6 to 60 fermions held together by a linear potential

N identical fermions move in the three-dimensional continuum at zero total momentum, with H = Σpᵢ²/2m + Σv(rᵢⱼ) over all pairs and v(r) = r. Units are ħ = m = 1. They have three spin states. Bound the bottom E of the spectrum when these hold 2 + 2 + 2, 4 + 4 + 4, 10 + 10 + 10 or 20 + 20 + 20 particles.

Bounds are rounded outwards (lower ones down, upper ones up), with each boson energy in the summary rounded up. Gaps come from the printed numbers.

Pairs. At zero total momentum H is the sum over pairs of ap² + v with a = 2/N (Hall–Post), so an even pair is above that operator's lowest even level, and an odd pair above its lowest odd one. Even pairs outnumber odd ones by at most Σ(column − row) over the Young diagram whose columns are the spin populations.
Stars. H is also half the sum, over each choice of a central particle, of the others moving independently around it in ap² + v with a = 1/(N − 1) (Lévy-Leblond). They must fill its levels by Pauli's rule. Let Fₙ be the sum of the lowest n states; labels such as 1p count the levels within a partial wave. A spin state with n particles then contributes [(N − n)Fₙ + nFₙ₋₁]/2.
Upper bounds come from determinants of oscillator orbitals, the lowest being exp(−r²/2s), filled in the order x, y, z, xx, xy, xz, yy, …. With Q quanta, their internal kinetic energy is (Q + (3/2)(N − 1))/2s, and their potential energy is a sum of Talmi integrals Iₖ, the means of v in the densities r²ᵏ exp(−r²/2s). As v is concave in r², any tangent α + λr² lies above it, and that solvable problem bounds E from the same side (envelope theory).

N = 2 + 2 + 2. At a = 1/3 the even and odd levels are at least 1.621 and 2.330. The diagram gives 3, so at least 6 of the 15 pairs are odd, and E ≥ 9 × 1.621 + 6 × 2.330 ≥ 28.56. At a = 1/5 the lowest states are at or above 1.367 (1s) and 1.965 (1p ×3), so E ≥ 6 F₂ + 3 F₁ = 6 × 3.332 + 3 × 1.367 ≥ 24.09. The determinant has Q = 3 and ⟨H⟩ = 5.25/s + (33/4)I₀ + (9/2)I₁ + (9/4)I₂. At s = 0.514, I₀, I₁, … ≈ 1.1441, 1.5254, 1.8305, so ⟨H⟩ ≈ 10.214 + 20.422 and E ≤ 30.64. The tangent at r = 1.43 has α ≈ 0.7150 and λ ≈ 0.3497, so E ≤ 15α + 10.5√(12λ) ≤ 32.24.

N = 4 + 4 + 4. At a = 1/6 the even and odd levels are at least 1.286 and 1.849. The diagram gives −6, so at least 36 of the 66 pairs are odd, and E ≥ 30 × 1.286 + 36 × 1.849 ≥ 105.1. At a = 1/11 the lowest states are at or above 1.051 (1s) and 1.511 (1p ×3), so E ≥ 12 F₄ + 6 F₃ = 12 × 5.584 + 6 × 4.073 ≥ 91.4. The determinant has Q = 9 and ⟨H⟩ = 12.75/s + (93/4)I₀ + (63/2)I₁ + (45/4)I₂. At s = 0.333, I₀, I₁, … ≈ 0.9209, 1.228, 1.473, so ⟨H⟩ ≈ 38.3 + 76.7 and E ≤ 115.0. The tangent at r = 1.22 has α ≈ 0.6100 and λ ≈ 0.4098, so E ≤ 66α + 25.5√(24λ) ≤ 120.3.

N = 10 + 10 + 10. At a = 1/15 the even and odd levels are at least 0.948 and 1.362. The diagram gives −105, so at least 270 of the 435 pairs are odd, and E ≥ 165 × 0.948 + 270 × 1.362 ≥ 524.1. At a = 1/29 the lowest states are at or above 0.761 (1s), 1.094 (1p ×3), 1.330 (2s) and 1.382 (1d ×5), so E ≥ 30 F₁₀ + 15 F₉ = 30 × 12.283 + 15 × 10.901 ≥ 532.0. The determinant has Q = 45 and ⟨H⟩ = 44.25/s + (5835/64)I₀ + (3195/16)I₁ + (45/32)I₂ + (1575/16)I₃ + (2835/64)I₄. At s = 0.198, I₀, I₁, … ≈ 0.7101, 0.9468, 1.136, 1.298, 1.443, so ⟨H⟩ ≈ 223.5 + 447.1 and E ≤ 670.6. The tangent at r = 1.08 has α ≈ 0.5400 and λ ≈ 0.4630, so E ≤ 435α + 88.5√(60λ) ≤ 701.4.

N = 20 + 20 + 20. At a = 1/30 the even and odd levels are at least 0.752 and 1.081. The diagram gives −510, so at least 1140 of the 1770 pairs are odd, and E ≥ 630 × 0.752 + 1140 × 1.081 ≥ 1706. At a = 1/59 the lowest states are at or above 0.600 (1s), 0.863 (1p ×3), 1.050 (2s), 1.091 (1d ×5), 1.254 (2p ×3) and 1.297 (1f ×7), so E ≥ 60 F₂₀ + 30 F₁₉ = 60 × 22.535 + 30 × 21.238 ≥ 1989. The determinant has Q = 135 and ⟨H⟩ ≈ 111.75/s + 4553 √s. At s = 0.134, ⟨H⟩ ≈ 834 + 1667 and E ≤ 2501. The tangent at r = 0.985 has α ≈ 0.4925 and λ ≈ 0.5076, so E ≤ 1770α + 223.5√(120λ) ≤ 2617.

Summary. The first bound puts every pair in the even level. The gap is between the best lower bound and the upper one, relative to the trial state's kinetic energy.
N | no Pauli rule | parity | stars | upper bound | gap
2 + 2 + 2 | 24.31 | 28.56 | 24.09 | 30.64 | 20% (parity)
4 + 4 + 4 | 84.8 | 105.1 | 91.4 | 115.0 | 26% (parity)
10 + 10 + 10 | 412.3 | 524.1 | 532.0 | 670.6 | 62% (stars)
20 + 20 + 20 | 1331 | 1706 | 1989 | 2501 | 61% (stars)
Subtracting the energy of a Gaussian state of as many bosons proves that antisymmetry costs at least 28.56 − 24.39 = 4.17 for N = 6, 105.1 − 85.2 = 19.9 for N = 12, 532.0 − 413.6 = 118.4 for N = 30 and 1989 − 1336 = 653 for N = 60.